Sum-rule bounds on the frontier π polarizability of 1,4-naphthoquinone

1,4-Naphthoquinone, C₁₀H₆O₂, has the SMILES O=C1C=CC(=O)c2ccccc12, whose order numbers its heavy atoms. It is held planar, with these (y, z) in Å and their images under y → −y: O1 (2.69, 1.27), C2 (1.46, 1.24), C3 (0.67, 2.49), C7 (−0.70, −0.05), C8 (−1.40, −1.26), C9 (−0.70, −2.47). Hydrogens lie on the outer bisectors, with C–H = 1.09 Å. Ĥ is the Coulomb Hamiltonian of 8 of its 12 valence π electrons (74 electrons in all are frozen) in 9 orbitals: π₃² π₄² π₅² π₆² of Hartree–Fock (RHF) in 6-31G, and the lowest 5 of the 6 virtual π combinations closest to the STO-3G space. Its rounded integrals define a finite-basis problem, not the continuum one. Energies are in Eh, with totals counted from E(RHF) = −531.686 Eh. The Fock levels are π₃ −0.511 (16% each on C10 and C9), π₄ −0.405 (36% each on C3 and C4), π₅ −0.367 (24% each on C10 and C9), π₆ −0.360 (31% each on C11 and C8), π₇ 0.065 (15% each on O1 and O6), π₈ 0.175 (25% each on C11 and C8), π₉ 0.204, π₁₀ 0.277 (22% each on C2 and C5) and π₁₁ 0.349 (18% each on C3 and C4). Percentages are uncertified weights of orbitals on atoms and, below, of vectors in excitations i → a of the RHF determinant (only the largest are listed).

ψ is the lowest of 2676 ¹A₁ states (in C₂v). An excited state n, at ω above it, has strength s = |⟨n|Y|ψ⟩|², where Y sums the electrons' coordinates. Bound α_yy = 2Σs/ω, and likewise α_zz, in atomic units, from the sums m_k = Σsωᵏ, which are expectation values in ψ, and a sharp floor under ω. Bounds are rounded outwards. Widths are taken from the printed bounds; other table entries, intermediate steps and diagnostics use unrounded values.

Y takes ψ into 2616 excited ¹B₂ states, as 34% π₄ → π₇, 17% π₅ → π₇ and 13% π₆ → π₁₀. The lowest (74% π₅ → π₇) has ω ≥ Δ = 0.255. Both ψ and Δ come from an untimed diagonalization, and are then verified. The sums are m₀ = 11.2815, m₁ = 4.61966, m₂ = 2.02341 and m₃ = 0.979267. Putting every ω at Δ gives Unsöld's α_yy ≤ 2m₀/Δ = 22.563/0.255 ≈ 88.5. The mean is a₁ = m₁/m₀ = 0.40949, so by convexity α_yy ≥ 22.563/0.40949 ≈ 55.1. With the variance b₁² = m₂/m₀ − a₁² ≈ 0.01167, the worst case is a 2×2 matrix with elements a₁, b₁ and a* that has one level at Δ. That needs a* = 0.255 + 0.01167/(0.40949 − 0.255) ≈ 0.331, so α_yy ≤ 22.563/(0.40949 − 0.01167/0.3306) < 60.4. From m₃ the true element is a₂ ≈ 0.7348, and 22.563/(0.40949 − 0.01167/0.7348) ≈ 57.32 is a lower bound again. In general the sums through m_2k fix k Lanczos steps, and α_yy = 2m₀/(a₁ − b₁²/(a₂ − b₂²/…)). As the derivatives of 1/ω alternate in sign, this is too low when cut off after a_k (Gauss), and too high when closed by the a* that puts a pole at Δ (Radau):
k | a_k | b_k | a* | α_yy ≥ | ≤ | width/middle
1 | 0.4095 | 0.1080 | 0.3306 | 55.1 | 60.4 | 9.2%
2 | 0.7348 | 0.3299 | 0.5243 | 57.32 | 58.26 | 1.6%
3 | 0.9785 | 0.4750 | 0.7518 | 57.74 | 57.98 | 0.41%
4 | 1.371 | 0.5552 | 0.7530 | 57.843 | 57.906 | 0.11%
5 | 1.633 | 0.6838 | 0.7867 | 57.865 | 57.883 | 0.031%

The 5 steps take 36 ms. At k = 2, Gauss puts the rounded strengths 10.34 at 0.377 and 0.94 at 0.767, and Radau 1.85 at 0.255, 9.18 at 0.424 and 0.25 at 0.989. The uncertified spectrum's main lines are 3.20 at 0.322 (65% π₄ → π₇), 2.53 at 0.416 (24% π₄ π₆ → π₇²) and 1.99 at 0.452 (30% π₆ → π₁₀). Radau's pole at Δ gives 25% of its bound, but the real level only 3.7% of α_yy. The upper side has 41% of the unrounded slack. The oscillator strengths sum to 2m₁ = 9.24, against 8 active electrons, and Kirkwood's continuum formula 4m₀²/8 = 63.64 is no lower bound here: it exceeds the upper one.

Z takes ψ into 2675 excited ¹A₁ states, as 40% π₅ → π₈, 20% π₆ → π₇ and 19% π₆ → π₉. The lowest (64% π₆ → π₇) has ω ≥ Δ = 0.232. Here m₀ = 7.201, so α_zz ≤ 14.40/0.232 ≈ 62.1, and then:
k | a_k | b_k | a* | α_zz ≥ | ≤ | width/middle
1 | 0.3906 | 0.1137 | 0.3135 | 36.8 | 41.3 | 12%
2 | 0.8036 | 0.3735 | 0.5167 | 38.45 | 39.31 | 2.2%
3 | 0.8654 | 0.4699 | 0.8652 | 38.87 | 39.12 | 0.64%
4 | 1.337 | 0.5428 | 0.8559 | 39.003 | 39.072 | 0.18%

By each table's last row, the difference α_yy − α_zz lies in [18.793, 18.880], and its sign is settled at k = 1. At a frequency ν < 0.255, 2/ω becomes 1/(ω − ν) + 1/(ω + ν). At k = 5, the ν² coefficient of α_yy lies in [424.8, 428.2], and α_yy(ν) in:
ν | k = 1 | k = 2 | k = 5
0.076 | [57.0, 64.0] | [59.6, 61.1] | [60.441, 60.485]
0.15 | [63.6, 79.0] | [67.7, 72.1] | [69.63, 69.93]
0.23 | [80.4, 196.2] | [90.1, 139.5] | [99.1, 109.4]